A one-dimensional cluster ABCD with contact forces

The real line holds one particle A of mass 3, one particle B of mass 3, one particle C of mass 2 and one particle D of mass 1. H = Σpᵢ²/2mᵢ + Σgᵢⱼδ(xᵢ − xⱼ) over six pairs (ħ = 1), where g(AB) = −3, g(AC) = −1, g(AD) = 0, g(BC) = −2, g(BD) = −1 and g(CD) = −3. Is ABCD stable, and where is the bottom E of its spectrum?

Decimal bounds, including those on the margin of stability, are rounded outwards (lower ones down, upper ones up). Percentages come from the printed bounds.

A pair of reduced mass μ has the cusp exp(−κ|x|), with κ = −μg: κ(AB) = 3 × 3/2 = 9/2, κ(AC) = 1 × 6/5 = 6/5, κ(AD) = 0 × 3/4 = 0, κ(BC) = 2 × 6/5 = 12/5, κ(BD) = 1 × 3/4 = 3/4 and κ(CD) = 3 × 2/3 = 2. So AB is bound at −½ × 9/2 × 3 = −27/4, AC is bound at −½ × 6/5 × 1 = −3/5, BC is bound at −½ × 12/5 × 2 = −12/5, BD is bound at −½ × 3/4 × 1 = −3/8 and CD is bound at −½ × 2 × 3 = −3.

Hall–Post: the internal kinetic energy is the sum of the pairs' relative ones with weights (mᵢ + mⱼ)/9, and each weight divides that pair's energy. That gives E ≥ −(27/4)/(2/3) − (3/5)/(5/9) − (12/5)/(5/9) − (3/8)/(4/9) − 3/(1/3) = −4059/160 ≥ −25.3688.

Barta: E is at least the least Hψ/ψ of any positive ψ. The product ψ of the six cusps cancels every δ, and decays in each gap at the rate a = Σκ of the pairs spanning it. With vᵢ = −∂ᵢ ln ψ/mᵢ, the twelve orderings up to reflection have
ordering | a | v | Hψ/ψ = −Σ½mv² | probability
ABCD | 57/10, 87/20, 11/4 | −19/10, 9/20, 4/5, 11/4 | −507/50 | 0.1891
ABDC | 57/10, 87/20, 28/5 | −19/10, 9/20, −5/4, 14/5 | −717/50 | 0.0929
ACBD | 57/10, 89/10, 11/4 | −19/10, −8/5, 41/20, 11/4 | −903/50 | 0.0924
ACDB | 57/10, 89/10, 153/20 | −19/10, −8/5, 5/4, 51/20 | −1851/100 | 0.0332
ADBC | 57/10, 169/20, 28/5 | −19/10, −11/4, 19/20, 14/5 | −1839/100 | 0.0478
ADCB | 57/10, 169/20, 153/20 | −19/10, −11/4, 2/5, 51/20 | −1911/100 | 0.0350
BACD | 153/20, 87/20, 11/4 | −51/20, 11/10, 4/5, 11/4 | −1599/100 | 0.1409
BADC | 153/20, 87/20, 28/5 | −51/20, 11/10, −5/4, 14/5 | −2019/100 | 0.0692
BCAD | 153/20, 169/20, 11/4 | −51/20, −2/5, 19/10, 11/4 | −1911/100 | 0.0725
BDAC | 153/20, 89/10, 28/5 | −51/20, −5/4, 11/10, 14/5 | −2019/100 | 0.0338
CABD | 28/5, 89/10, 11/4 | −14/5, −11/10, 41/20, 11/4 | −987/50 | 0.0941
CBAD | 28/5, 169/20, 11/4 | −14/5, −19/20, 19/10, 11/4 | −1839/100 | 0.0991
The least value, in BADC and BDAC, proves E ≥ −2019/100 = −20.1900. The probabilities go as 1/Πa, and averaging with their unrounded values gives E ≤ −16.4790.

The v need not be a gradient. Squaring ∂ᵢ + mᵢvᵢ proves E ≥ −max Σ½mv² whenever the separation speeds of two neighbours, before and after their exchange, add up to at least −2g: 6 for AB, 2 for AC, 0 for AD, 4 for BC, 2 for BD and 6 for CD. The optimum rounds to this, with v reversed and negated in mirror images.
ordering | v | Σ½mv²
ABCD | −2.38, 0.34, 1.25, 3.64 | 16.8573
ABDC | −2.25, 0.51, −0.68, 2.93 | 16.8
ACBD | −1.99, −1.24, 1.85, 2.91 | 16.84555
ACDB | −1.85, −1.49, 1.43, 2.37 | 16.80165
ADBC | −1.85, −2.41, 0.78, 2.81 | 16.8465
ADCB | −1.76, −2.67, 0.41, 2.38 | 16.87555
BACD | −2.51, 0.77, 0.96, 3.33 | 16.80555
BADC | −2.34, 0.9, −0.99, 2.64 | 16.88805
BCAD | −2.47, −0.12, 1.69, 2.6 | 16.8299
BDAC | −2.35, −0.94, 0.95, 2.59 | 16.7874
CABD | −2.42, −1.17, 1.95, 2.54 | 16.8393
CBAD | −2.63, −0.98, 1.9, 2.46 | 16.7983
In ABCD, for instance, AB has 2.72 + 3.28 = 6 with BACD, BC has 0.91 + 3.09 = 4 with ACBD and CD has 2.39 + 3.61 = 6 with ABDC. Hence E ≥ −16.88805.

For an upper bound, let the rate in a gap depend freely on the two groups that it separates: a = 6.2 for A–BCD, 7.5 for B–ACD, 5.5 for C–ABD, 3 for D–ABC, 5 for AB–CD, 8.7 for AC–BD and 8.4 for AD–BC.
ordering | probability, rounded to sum to 1 | v | Σ½mv² | contacts Σga
ABCD | 0.1597 | −31/15, 0.4, 1, 3 | 12.15 | −18.6 − 10 − 9 = −37.6
ABDC | 0.0871 | −31/15, 0.4, −0.5, 2.75 | 14.33 | −18.6 − 5 − 16.5 = −40.1
ACBD | 0.0918 | −31/15, −1.25, 1.9, 3 | 17.88 | −6.2 − 17.4 − 3 = −26.6
ACDB | 0.0367 | −31/15, −1.25, 1.2, 2.5 | 18.06 | −6.2 − 26.1 − 7.5 = −39.8
ADBC | 0.0519 | −31/15, −2.2, 29/30, 2.75 | 17.79 | −8.4 − 11 = −19.4
ADCB | 0.0380 | −31/15, −2.2, 0.45, 2.5 | 18.40 | −25.2 − 15 = −40.2
BACD | 0.1321 | −2.5, 5/6, 1, 3 | 15.92 | −22.5 − 5 − 9 = −36.5
BADC | 0.0720 | −2.5, 5/6, −0.5, 2.75 | 18.10 | −22.5 − 16.5 = −39
BCAD | 0.0786 | −2.5, −0.45, 1.8, 3 | 18.94 | −15 − 8.4 = −23.4
BDAC | 0.0414 | −2.5, −1.2, 16/15, 2.75 | 19.36 | −7.5 − 5.5 = −13
CABD | 0.1035 | −2.75, −16/15, 1.9, 3 | 19.18 | −5.5 − 26.1 − 3 = −34.6
CBAD | 0.1072 | −2.75, −29/30, 1.8, 3 | 18.32 | −11 − 25.2 = −36.2
The unrounded entries give E ≤ −16.6427, and sums of 3, 8 and 24 such functions give −16.6613, −16.6995 and −16.7224 (0.95 s).

Against E ≤ −16.7224, relative gaps are 52% for Hall–Post, 21% for Barta and 0.65% for the unrounded v, whose bound is −16.8313 (30 ms). Uncertified, the optimum's multipliers (and the trial state) give probability 0.130 (0.149) to ABCD, 0.123 (0.129) to BACD and 0.119 (0.114) to CBAD, the trial state's three likeliest orderings, while ⟨δ⟩ is 4.89 (4.87) for AB, 2.85 (2.89) for AC, 1.69 (1.76) for AD, 3.44 (3.38) for BC, 1.98 (2.00) for BD and 2.43 (2.40) for CD.

The same bound on the fragments gives thresholds of at least −11.7064 for D + ABC, −39/4 for AB + CD, at least −7.1751 for C + ABD, at least −7.1503 for A + BCD, at least −3.7167 for B + ACD, −12/5 for AD + BC and −39/40 for AC + BD. So ABCD is stable, by at least 5.0160, or about 30% of |E|.